Particular solutions in a notched heptagon

The vertices are A(0, 0), B(3, 1), C(4, 0), D(8, 1), E(7, 2), F(2, 2) and G(0, 1), anticlockwise. Enclose the lowest eigenvalues of the continuum −∇² with hard walls.

Bounds are rounded outwards (lower ones down, upper ones up), and the relative error ε is rounded up.

In polar coordinates about a corner, with θ = 0 on the next side and continuous across the polygon, write [ν] = J_ν(1.96r) sin νθ. If ν is a multiple of 180°/angle, this vanishes on both adjacent sides. The sum u of the terms below solves −∇²u = 1.96²u exactly, and is fitted to be small on the walls. Every fit starts from an accurate finite-element estimate of the level.

corner | angle | terms | r, θ at (4.6, 1) | value there
A | 71.57° | −0.01[2.515] | 4.707, −6.2° | 8×10⁻⁵
B | 243.43° | 0.17[0.739] + 0.71[1.479] + 0.06[2.218] − 0.02[2.958] + 0.31[3.697] | 1.600, 45.0° | 0.342
C | 120.96° | 1.48[1.488] + 0.22[2.976] | 1.166, 45.0° | 0.740
D | 59.04° | 1.46[3.049] | 3.400, 45.0° | −0.064
E | 135° | 0.13[4/3] − 0.05[8/3] + 0.37[4] | 2.600, 22.6° | 0.118
F | 153.43° | −0.27[1.173] + 0.3[2.346] + 0.22[3.519] | 2.786, 132.4° | 0.108
G | 116.57° | −1.07[1.544] − 0.34[3.088] | 4.600, 90.0° | −0.243

side | u at its midpoint, corner by corner | proved bound on its size along the side
AB | 0.275 + 0.047 − 0.005 + 0.068 − 0.399 = −0.014 | 0.068
BC | −0.001 − 0.126 + 0.025 − 0.078 + 0.157 = −0.023 | 0.051
CD | 0.001 − 0.138 − 0.030 − 0.054 + 0.214 = −0.007 | 0.084
DE | −0.0003 + 0.211 − 0.050 − 0.006 − 0.140 ≈ 0.015 | 0.038
EF | −0.0003 + 0.145 + 0.236 − 0.268 − 0.145 ≈ −0.032 | 0.090
FG | −0.005 + 0.023 + 0.181 − 0.159 + 0.014 = 0.054 | 0.074
GA | 0.101 − 0.125 − 0.085 + 0.027 + 0.096 = 0.014 | 0.074

On the disc of radius 0.8 about (4.6, 1), the angular mean of u is 1.001 J₀(1.96r), whose square integrates to 1.001²π×0.8²(J₀² + J₁²), with J₀ = 0.474 and J₁ = 0.567 at the rim. So ‖u‖ ≥ 1.04. Then ε = (wall maximum)√area/‖u‖ ≤ 0.090√10.5/1.04 ≤ 0.29, and Moler–Payne puts a level between 1.96²/(1 ± ε), in [2.97, 5.42]. It is λ₁, since finite elements prove λ₂ ≥ 6.02. Longer sums, with the wavenumber refitted, give:

terms | relative error ε | lower | upper | time
24 | 0.026 | 3.88 | 4.09 | 0.4 s
32 | 0.0060 | 3.961 | 4.010 | 0.6 s
40 | 0.0012 | 3.9804 | 3.9901 | 0.8 s
48 | 0.00031 | 3.9840 | 3.9865 | 0.9 s

With one corner left out and all 40 terms placed at the others, ε is 0.30 without B (ν = 0.739), 0.038 without C (ν = 1.488), 0.016 without E (ν = 4/3), 0.0048 without F (ν = 1.173), 0.0014 without D (ν = 3.049), 0.0012 without A (ν = 2.515) and 0.00063 without G (ν = 1.544).

Higher levels are enclosed in the same way, and numbered by finite-element bounds on their neighbours.

level | the one before ≤ | the next ≥ | ε, 48 terms | enclosure
2 | 3.99 | 7.82 | 0.00049 | 6.0975 to 6.1036
3 | 6.11 | 8.63 | 0.0024 | 7.937 to 7.976
4 | 7.96 | 10.5 | 0.0023 | 8.769 to 8.810